Twelve s and d bosons between the U(5) and O(6) limits: the lowest L = 0 level

In the interacting boson model of a nucleus, twelve bosons occupy one s and five d states. With n_d the number of d bosons, d̃_m = (−1)^m d_(−m) and T_k = [d† × d̃] coupled to rank k,
H = 9 n_d − Q·Q − n_d², Q = d†s + s†d̃,
in units of the quadrupole strength. Bound E, the lowest energy with angular momentum L = 0.

After allowing for any numerical error, bounds are rounded outwards (lower ones down, upper ones up), and gaps come from the printed numbers. In the pair matrices, diagonal elements are rounded down, and the others away from zero.

Q is a generator of O(6), and Q·Q = σ(σ + 4) − τ(τ + 3) in the labels of O(6) and O(5). So at L = 0, H = f − σ(σ + 4), with f = 9 n_d − n_d² + τ(τ + 3), and E is at least the sum of the parts' minima. This L allows τ = 0, 3, 6, 9, 12 with n_d = τ, τ + 2, …, and f is least at n_d = 12, τ = 0. With σ ≤ 12, E ≥ −36 − 192 ≥ −228.00. The two parts both conserve τ, and together are tridiagonal in n_d, since σ(σ + 4) = 12·16 − P†P with P = d̃·d̃ − s². At τ = 0 the diagonal is (−60, −78, −88, −90, −84, −70, −48) and the off-diagonal −(√1320, √2520, √3024, √2640, √1560, √360), with no eigenvalue below −175.88. Next, τ = 3 has none below −158.76, τ = 6 none below −127.74 and τ = 9 none below −87.90, nor does the remaining τ. So E ≥ −175.88, which is sharp up to rounding, as these matrices are all of H.

H is also a sum over 66 pairs, once one-body terms are shared among 11 partners. On the pair states (s², d²) of spin 0, (sd, d²) of spin 2 and d² of spin 4, the pair Hamiltonian, rounded so that its lowest eigenvalues can only fall, is [−0.9091, −4.4722; −4.4722, −0.7273], [−1.8182, 0; 0, −0.7273] and −0.7273, with lowest eigenvalues ≥ −5.2914, −1.8182 and −0.7273. So E ≥ 66·(−5.2914) ≥ −349.24. Fixing ⟨L·L⟩ = 0 gives −253.09. That optimum is no state, since its unrounded moments give ⟨|d†s − s†d̃|²⟩ ≈ −162 and ⟨T₃·T₃⟩ ≈ −29.

Squares of one-body operators can't be negative, so they can be subtracted from H first, as can any multiple of L·L, which vanishes in this sector. The best choice, rounded, is O₁†·O₁ + 1.402 T₃·T₃ + 0.1402 L·L, with O₁ = −0.428 d†s + 0.574 s†d̃. The pair matrices become [−1.0757, −3.3735; −3.3735, 4.311], [−2.699, 0; 0, −2.699] and −2.699, with lowest eigenvalues ≥ −2.6992, −2.699 and −2.699. So E ≥ 66·(−2.6992) ≥ −178.15. Unrounded, the bound is −178.14. Reoptimized, it falls to −208.26 without the squares of rank 2 and −190.76 without T₃·T₃, while any other one kind can be left out to these digits.

The lowest L = 0 states of the three symmetry limits, and diagonalization (358 states), give upper bounds. The relaxations' moments are uncertified.
source | bound on E | ⟨n_d⟩ | ⟨n_d²⟩ | ⟨Q·Q⟩
U(5) vibrator | ≤ −59.99 | 0 | 0 | 60.00
O(6) γ-soft rotor | ≤ −175.49 | 5.08 | 29.19 | 192.00
SU(3) rotor | ≤ −152.55 | 7.65 | 61.46 | 159.96
diagonalization | ≤ −175.87 | 5.29 | 31.91 | 191.54
with squares (30 ms) | ≥ −178.14 | 5.34 | 34.46 | 191.75
pairs and L·L (20 ms) | ≥ −253.09 | 5.82 | 69.83 | 235.63
So −175.88 ≤ E ≤ −175.87, with the lower bound from the tridiagonal matrices. Relative to the quadrupole energy 191.54, the gaps are 27% for the separate Casimirs, 40% for pairs with ⟨L·L⟩ fixed and 1.2% with squares.

Two lower bounds and the upper bound, for even L up to 8:
L | tridiagonal | with squares | E ≤
0 | −175.88 | −178.14 | −175.87
2 | −171.97 | −177.30 | −171.96
4 | −166.22 | −175.33 | −166.21
6 | −158.76 | −172.25 | −158.75
8 | −149.74 | −168.04 | −149.73
E(2) − E(0) lies between 3.90 and 3.92, and the ratio [E(4) − E(0)]/[E(2) − E(0)] between 2.46 and 2.48, which excludes a harmonic vibrator's 2 and a rigid rotor's 10/3.